Temple and Lehmann bounds for a string-breaking potential for strangeonium in the s wave

In the continuum in three dimensions, H = −2∇² + V(r), in GeV and GeV⁻¹, for two quarks of mass 0.5, with V(r) = −0.5/r + 2(1 − e^(−0.1r)). Bound the lowest level E with ℓ = 0, using N-term polynomials in r times r e^(−0.4r) or in r² times r e^(−0.05r²) as reduced radial functions. Errors are relative to the binding energy below V(∞) = 2.

Bounds are rounded outwards (lower ones down, upper ones up), and Temple's parameter ρ is rounded down. Errors and the gap come from the printed numbers.

Temple's bound, E ≥ ⟨H⟩ − σ²/(ρ − ⟨H⟩) with σ² = ⟨H²⟩ − ⟨H⟩², follows from (H − E)(H − ρ) ≥ 0. It needs a ρ above ⟨H⟩ and no higher than the rest of this sector's spectrum. Interval arithmetic shows V ≥ 1.4229 − 0.00849408/sinh²(0.16r) − 1.44173568 sech²(0.16r). That Pöschl–Teller potential, a constant plus 2[α²s(s − 1)/sinh²(αr) − α²b(b + 1) sech²(αr)] with α = 0.16, s = 0.79 and b = 4.83, adds 2[−α²(b − s − 2n)²] to that constant for n nodes. It therefore has its second level at 1.4229 + 2[−(0.16·2.04)²] ≈ 1.2098, so take ρ = 1.2. For reference, node counting gives 0.69208249 < E < 0.69208250. The tables give the N-term Ritz upper bound, that state's variance and Temple bound, and Lehmann's lower bound. Brackets give errors from the middle of the node count's interval.

For u = r e^(−0.4r), Hu/u = 1.1/r + 1.68 − 2e^(−0.1r). ⟨1/r⟩ = 2/5 = 0.4 and ⟨e^(−0.1r)⟩ = 512/729 ≈ 0.702332, so ⟨H⟩ ≈ 0.715336. The square is 1.21/r² + 3.696/r + 2.8224 − 4.4e^(−0.1r)/r − 6.72e^(−0.1r) + 4e^(−0.2r), so ⟨H²⟩ ≈ 0.3872 + 1.4784 + 2.8224 − 1.3906 − 4.7197 + 2.0480 ≈ 0.6257 and σ² ≈ 0.1140. Temple subtracts 0.1140/0.4847 ≈ 0.2352.
With u normalized and ru added, the matrices of 1, H and H² are S ≈ [[1, 3.75], [3.75, 18.75]], H ≈ [[0.715336, 2.71779], [2.71779, 16.8152]] and G ≈ [[0.625712, 1.66244], [1.66244, 17.8783]]. From the unrounded entries, Ritz's equation is λ² − 2.10012λ + 0.990321 ≈ 0. Lehmann's bound, the best Temple bound in the span, is the root below ρ of det(G − ρH − λ(H − ρS)), here λ² − 7.74663λ + 4.80074 ≈ 0.
N | Ritz | its σ² | its Temple bound | Lehmann
1 | 0.716 (1.8%) | 0.114 | 0.48 (16%) | 0.48 (16%)
2 | 0.715 (1.8%) | 0.131 | 0.44 (19%) | 0.679 (1.0%)
3 | 0.6978 (0.44%) | 0.0192 | 0.659 (2.5%) | 0.6891 (0.23%)
4 | 0.69247 (0.030%) | 0.00119 | 0.6901 (0.15%) | 0.6910 (0.083%)
6 | 0.69219 (0.0082%) | 0.001674 | 0.6888 (0.25%) | 0.69162 (0.035%)
8 | 0.6920852 (0.00021%) | 7.12×10⁻⁶ | 0.692071 (0.00088%) | 0.6920751 (0.00057%)
At N = 8 (0.1 s), the Ritz state's innermost 1% of probability carries 26% of σ², and its outermost 1% carries 43%. The node count's ρ = 1.254 would take Lehmann's bound to 0.6920764 (0.00047%).

For u = r e^(−0.05r²), Hu/u = −0.5/r + 2.6 − 0.02r² − 2e^(−0.1r). ⟨1/r⟩ = √10/(5√π) ≈ 0.356825, ⟨r²⟩ = 15 and ⟨e^(−0.1r)⟩ ≈ 0.707682, so ⟨H⟩ ≈ 0.706224. The square is 0.25/r² − 2.6/r + 6.76 + 0.02r − 0.104r² + 0.0004r⁴ + 2e^(−0.1r)/r − 10.4e^(−0.1r) + 0.08r²e^(−0.1r) + 4e^(−0.2r), so ⟨H²⟩ ≈ 0.0500000 − 0.9277445 + 6.7600000 + 0.0713650 − 1.5600000 + 0.1500000 + 0.5448698 − 7.3598904 + 0.7543978 + 2.0458772 ≈ 0.52887 and σ² ≈ 0.03012. Temple subtracts 0.03012/0.4938 ≈ 0.06100.
Adding r²u gives S ≈ [[1, 15], [15, 375]], H ≈ [[0.706224, 10.8559], [10.8559, 368.014]] and G ≈ [[0.528875, 8.33102], [8.33102, 410.263]]. From the unrounded entries, Ritz's equation is λ² − 2.04780λ + 0.946994 ≈ 0. Lehmann's is λ² − 2.41557λ + 1.14298 ≈ 0.
N | Ritz | its σ² | its Temple bound | Lehmann
1 | 0.707 (1.1%) | 0.0301 | 0.645 (3.6%) | 0.645 (3.6%)
2 | 0.7056 (1.0%) | 0.0305 | 0.643 (3.8%) | 0.645 (3.6%)
3 | 0.6961 (0.31%) | 0.0201 | 0.656 (2.8%) | 0.665 (2.1%)
4 | 0.6951 (0.23%) | 0.0183 | 0.658 (2.6%) | 0.665 (2.1%)
6 | 0.6935 (0.11%) | 0.0143 | 0.665 (2.1%) | 0.671 (1.6%)
8 | 0.69290 (0.063%) | 0.0121 | 0.669 (1.8%) | 0.674 (1.4%)
At N = 8 (2.4 s), the Ritz state's innermost 1% of probability carries 78% of σ², and its outermost 1% carries 2%.

With ρ = 1.2, the tables give at best 0.6920751 ≤ E ≤ 0.6920852, a gap of 0.00077%.